Two-photon Rabi model with a Kerr term: lowest level of a sector

A doublet (σz = ±1, σ₊ = σ₋† = |↑⟩⟨↓|) couples to an untruncated oscillator a. In units of a's quantum,
H = a†a + 0.1σz + 0.2a†²a² + 0.25(a² + a†²)(σ₊ + σ₋).
Enclose the lowest energy E among the states that H connects to |0,↓⟩ (no quanta).

Bounds, which may include a small safety margin, are rounded outwards (lower ones down, upper ones up). Gaps, misses and percentage errors come from the printed numbers.

a²σ₊ annihilates |0,↓⟩, and a†²σ₊ and a†²σ₋ alternately generate |0,↓⟩, |2,↑⟩, |4,↓⟩, |6,↑⟩, |8,↓⟩, …. In this chain d(n) = ⟨n|H|n⟩ and β(n) = ⟨n−1|H|n⟩², counting sites from 0.
|4j,↓⟩: d(2j) = 4j − 0.1 + 0.2(4j)(4j−1) = 3.2j² + 3.2j − 0.1, β(2j) = 0.0625(4j)(4j−1).
|4j+2,↑⟩: d(2j+1) = (4j+2) + 0.1 + 0.2(4j+2)(4j+1) = 3.2j² + 6.4j + 2.5, β(2j+1) = 0.0625(4j+2)(4j+1).
Thus d = −0.1, 2.5, 6.3, 12.1, 19.1, 28.1, 38.3, 50.5, … and β = 0, 0.125, 0.75, 1.875, 3.5, 5.625, 8.25, 11.375, ….

For any weight q > 0, a link can lower the energy by at most qψ(n)² + (β/q)ψ(n−1)², by a completed square. So H ≥ diag R, with R(n) = d(n) − q(n) − β(n+1)/q(n+1) and q(0) = 0. The weights q(2j) = 1.25(4j) and q(2j+1) = 1.25(4j+2) give
R(2j) = 3.2j² + 3.2j − 0.1 − 1.25(4j) − 0.05(4j+1) = 3.2j² − 2j − 0.15,
R(2j+1) = 3.2j² + 6.4j + 2.5 − 1.25(4j+2) − 0.05(4j+3) = 3.2j² + 1.2j − 0.15.
So R = −0.15, −0.15, 1.05, 4.25, 8.65, … and E ≥ R(0) = −0.15.

Now keep sites 0 to 3 exact. Beyond site 3, R(n) ≥ R(4) = 8.65 ≥ x = −0.1496, so there the pivots of H − x, eliminated inwards by p(n) = d(n) − x − β(n+1)/p(n+1), are at least q(n). From q(4) = 10, rounding down:
p(3): 12.2496 − 3.5/10 → 11.8996
p(2): 6.4496 − 1.875/11.8996 → 6.292
p(1): 2.6496 − 0.75/6.292 → 2.5304
p(0): 0.0496 − 0.125/2.5304 → 0.0002
All are positive, so E ≥ −0.1496. The state ψ = (50, −7, 1) has Σψ² = 2550 and Σdψ² = −250 + 122.5 + 6.3 = −121.2, and the links subtract 2(350√0.125 + 7√0.75) ≥ 259.61, so ⟨H⟩ ≤ (−121.2 − 259.61)/2550 ≤ −0.1493.

The coupling lowers the level by S = d(0) − E ≈ 0.0494. Each row is a separate certificate, whose pivots keep more digits than the worked ones.
last site kept | lower (pivots) | upper (chain cut there) | gap/S | time
1 | −0.1501 | −0.1472 | 0.059 | 4 ms
2 | −0.149438 | −0.149347 | 0.0018 | 4 ms
3 | −0.1494032 | −0.1494015 | 3.4e-5 | 3 ms
4 | −0.149402414 | −0.149402392 | 4.5e-7 | 4 ms

The bound −0.15 misses by 1.2% of S, of which 76% is ⟨R⟩ − R(0) and 24% the dropped squares. Uncertified, ⟨a†a⟩ ≈ 0.0398 and ⟨σz⟩ ≈ −0.962.

Second-order perturbation theory about site 0 gives −0.1 − 0.125/2.6 ≈ −0.148077, which is too high by 2.7% of S. Fourth order adds (0.125/2.6²)(0.125/2.6 − 0.75/6.4) ≈ −0.001278, and the sum, −0.149355, is too high by 0.096% of S. Without the odd links (rotating-wave approximation) the lowest level is the unpaired |0,↓⟩, at −0.1, which is too high by 100% of S.

With the couplings scaled by λ, new round weights, and the miss and S taken from each row's upper bound:
λ | bound from the least R | E | its miss/S
0.25 | −0.103125 | [−0.103010, −0.103009] | 3.9%
0.5 | −0.112500 | [−0.112100, −0.112099] | 3.3%
1.5 | −0.2813 | [−0.2153, −0.2152] | 57%
2 | −0.3500 | [−0.3161, −0.3160] | 16%
3 | −0.988 | [−0.680, −0.679] | 53%